A band-filling lower bound for the Hubbard model on the square lattice at n = 1/4

Spin-½ electrons move on an infinite two-dimensional lattice. The bond vectors, in the lattice basis, are (1,0), (0,1). Each site has four bonds.

  H = −Σ_bonds t T_ij + Σ_sites U d_i,

with T_ij = Σ_σ (c†_iσ c_jσ + h.c.), n_i = n_i↑ + n_i↓ and d_i = n_i↑ n_i↓. Here t = 1 and U = 1. There are n = 1/4 electrons per site, and e is the ground-state energy per site. How well does Pauli's principle for the Hubbard operators bound e?

Bounds are rounded outwards (lower ones down, upper ones up). Gaps come from the printed numbers.

All sites are equivalent, so a ground state averaged over lattice symmetries and spin rotations has ⟨n_iσ⟩ = 1/8. Split c_σ into ξ_σ = c_σ(1 − n_−σ) and η_σ = c_σ n_−σ. Their mean anticommutators are 7/8 and 1/8, with no cross term. On a site Σ_σ η†η = 2d and ξ†η = 0, so for any μ and λ, H − μN is a quadratic form in (ξ, η). Each level ε of the hopping matrix gives it the block [[ε − μ, ε − λ], [ε − λ, ε − μ + 0.5]]. Since 0 ≤ A†A ≤ {A, A†} for any sum A of these operators, the matching block of occupations lies between 0 and diag(7/8, 1/8). Its least energy f is the sum of the negative eigenvalues of that diagonal matrix times the form's block. They solve E² − τE + D = 0, with τ the product's trace and D its determinant. With both spins,
  e ≥ 0.25μ + 2 avg f(ε),
where avg is the mean over the levels.

The band is ε = −2 cos k₁ − 2 cos k₂. Let w sum the products of t over the walks of j steps from the origin to each site. By j:
    1: 1 on (−1,0), (0,−1), (0,1), (1,0). Σw² = 4.
    2: 4 on (0,0); 2 on (−1,−1), (−1,1), (1,−1), (1,1); 1 on (−2,0), (0,−2), (0,2), (2,0). Σw² = 36.
    3: 9 on (−1,0), (0,−1), (0,1), (1,0); 3 on (−2,−1), (−2,1), (−1,−2), (−1,2), (1,−2), (1,2), (2,−1), (2,1); 1 on (−3,0), (0,−3), (0,3), (3,0). Σw² = 400.
    4: 36 on (0,0); 24 on 4 sites; 16 on 4 sites; 6 on 4 sites; 4 on 8 sites; 1 on 4 sites. Σw² = 4900.
    5: 100 on 4 sites; 50 on 8 sites; 25 on 4 sites; 10 on 8 sites; 5 on 8 sites; 1 on 4 sites. Σw² = 63504.
    6: 400 on (0,0); 300 on 4 sites; 225 on 4 sites; 120 on 4 sites; 90 on 8 sites; 36 on 4 sites; 20 on 4 sites; 15 on 8 sites; 6 on 8 sites; 1 on 4 sites. Σw² = 853776.
The moment M_j = avg ε^j is (−1)^j w at the start, and M_2j = Σw². So M_2 = 4, M_4 = 36, M_6 = 400 and M_8 = 4900, and odd ones vanish.

A site's |t| add up to 4, so x = ε/4 lies in [−1, 1], and any polynomial p(x) ≤ f there gives a bound. It suffices that p ≤ 0, p ≤ τ and p² − τp + D ≥ 0, which exact root isolation confirms. The mean of x^j is M_j/4^j.
  μ = −4, λ = −4: τ = ε + 4.0625, D = (7/128)ε + 0.21875, p = −0.001, and −1 + 2(−0.001) gives e ≥ −1.0020.
  μ = −2.5, λ = −2.8: τ = ε + 2.5625, D = −(7/640)ε − 119/3200, p = −0.752x⁴ + 0.767x³ − 0.038x² − 0.077x − 0.024, and −0.625 + 2(−0.024 − 0.038 × 0.25 − 0.752 × 0.140625) gives e ≥ −0.9035.
  μ = −2.8, λ = −3: τ = ε + 2.8625, D = (7/640)ε + 0.02625, p = −0.57x⁶ + 0.883x⁵ − 0.187x⁴ − 0.199x³ + 0.051x² + 0.011x − 0.004, and −0.7 + 2(−0.004 + 0.051 × 0.25 − 0.187 × 0.140625 − 0.57 × 25/256) gives e ≥ −0.8465.
For the last, with each entry rounded from its exact value:
ε | τ | D | roots | f | p
−4 | −1.138 | −0.018 | −1.153, 0.015 | −1.153 | −1.405
−3 | −0.138 | −0.007 | −0.175, 0.038 | −0.175 | −0.270
−2 | 0.863 | 0.004 | 0.005, 0.857 | 0 | −0.020
−1 | 1.863 | 0.015 | 0.008, 1.854 | 0 | −0.002
0 | 2.863 | 0.026 | 0.009, 2.853 | 0 | −0.004
1 | 3.863 | 0.037 | 0.010, 3.853 | 0 | −0.001
2 | 4.863 | 0.048 | 0.010, 4.853 | 0 | −0.004
3 | 5.863 | 0.059 | 0.010, 5.852 | 0 | −0.002
4 | 6.863 | 0.070 | 0.010, 6.852 | 0 | −0.015

Upper bounds come from trial states. Uncorrelated sites, filled at random so as to minimize just the on-site terms, have energy 0. A Hartree–Fock state with no appreciable local spins and about equal densities on all sites gives e ≤ −0.80042. Separate strips holding 7/8 of the bonds, in matrix-product states of bond dimension 50, give e ≤ −0.73704. A gap is the distance from a lower bound to −0.80042, relative to the energy 0.80042 gained over the uncorrelated sites.

Higher degrees use longer walks:
highest degree allowed | μ | λ | lower bound | gap | seconds
2 | −4 | −4 | −1.00200 | 25% | 0.3
4 | −2.5 | −2.8 | −0.90350 | 13% | 0.3
6 | −2.8 | −3 | −0.84643 | 5.7% | 0.3
8 | −2.55 | −2.78 | −0.83219 | 4.0% | 0.3
12 | −2.55 | −2.77 | −0.81840 | 2.2% | 0.3
16 | −2.56 | −2.77 | −0.81365 | 1.7% | 0.6
24 | −2.55 | −2.75 | −0.81012 | 1.2% | 0.9

Bounding the two parts of H separately gives −0.82041 for the free band (at degree 24) and 0 for the on-site term, a gap of 2.5%. With λ = μ, so that no multiple of ξ†η = 0 is added to H − μ Σ c†c, degree 24 gives −0.81865 in place of −0.81012.

Anderson's bound instead spreads one cell of H − μN over equivalent terms of an operator h on the sites 00 01 02 10 11 12, numbered from 1, and takes its lowest level over all particle numbers. Sites are named by position, so 10 is the site at (1,0). The best weights, at μ = −3.85, round to
  h = −1.24(T_12 + T_23 + T_45 + T_56)/4 − 0.32(T_14 + T_36)/2 − 0.44 T_25 + 0.46(d_1 + d_3 + d_4 + d_6)/4 + 0.54(d_2 + d_5)/2 + 1.8(n_1 + n_3 + n_4 + n_6)/4 + 2.05(n_2 + n_5)/2.
With 0, 1, 2, … electrons the lowest levels are about 0.000, −0.025, −0.025, 0.28, 0.62, 1.09, 1.59, 2.27, 2.98, 3.96, 5.00, 6.80, 8.70. The proved minimum gives e ≥ −0.02506 − 3.85 × 0.25 = −0.98756. A separate certificate, not shown, has less rounded coefficients, and its own minimum over all particle numbers gives −0.98744.
Below, U varies, and new upper bounds are from mean-field states.
U | separate parts | degree 24 | cluster | upper bound
0.25 | −0.82041 | −0.81692 | −0.99662 | −0.81222
0.5 | −0.82041 | −0.81420 | −0.99341 | −0.80831
1 | −0.82041 | −0.81012 | −0.98744 | −0.80042
2 | −0.82041 | −0.80578 | −0.97714 | −0.78425
4 | −0.82041 | −0.80322 | −0.96148 | −0.75333
The cluster never beats the degree-24 bound here.

Result: −0.81012 ≤ e ≤ −0.80042, a gap of 1.2%. The lower bound comes from band filling at degree 24, by a separate certificate that is not shown.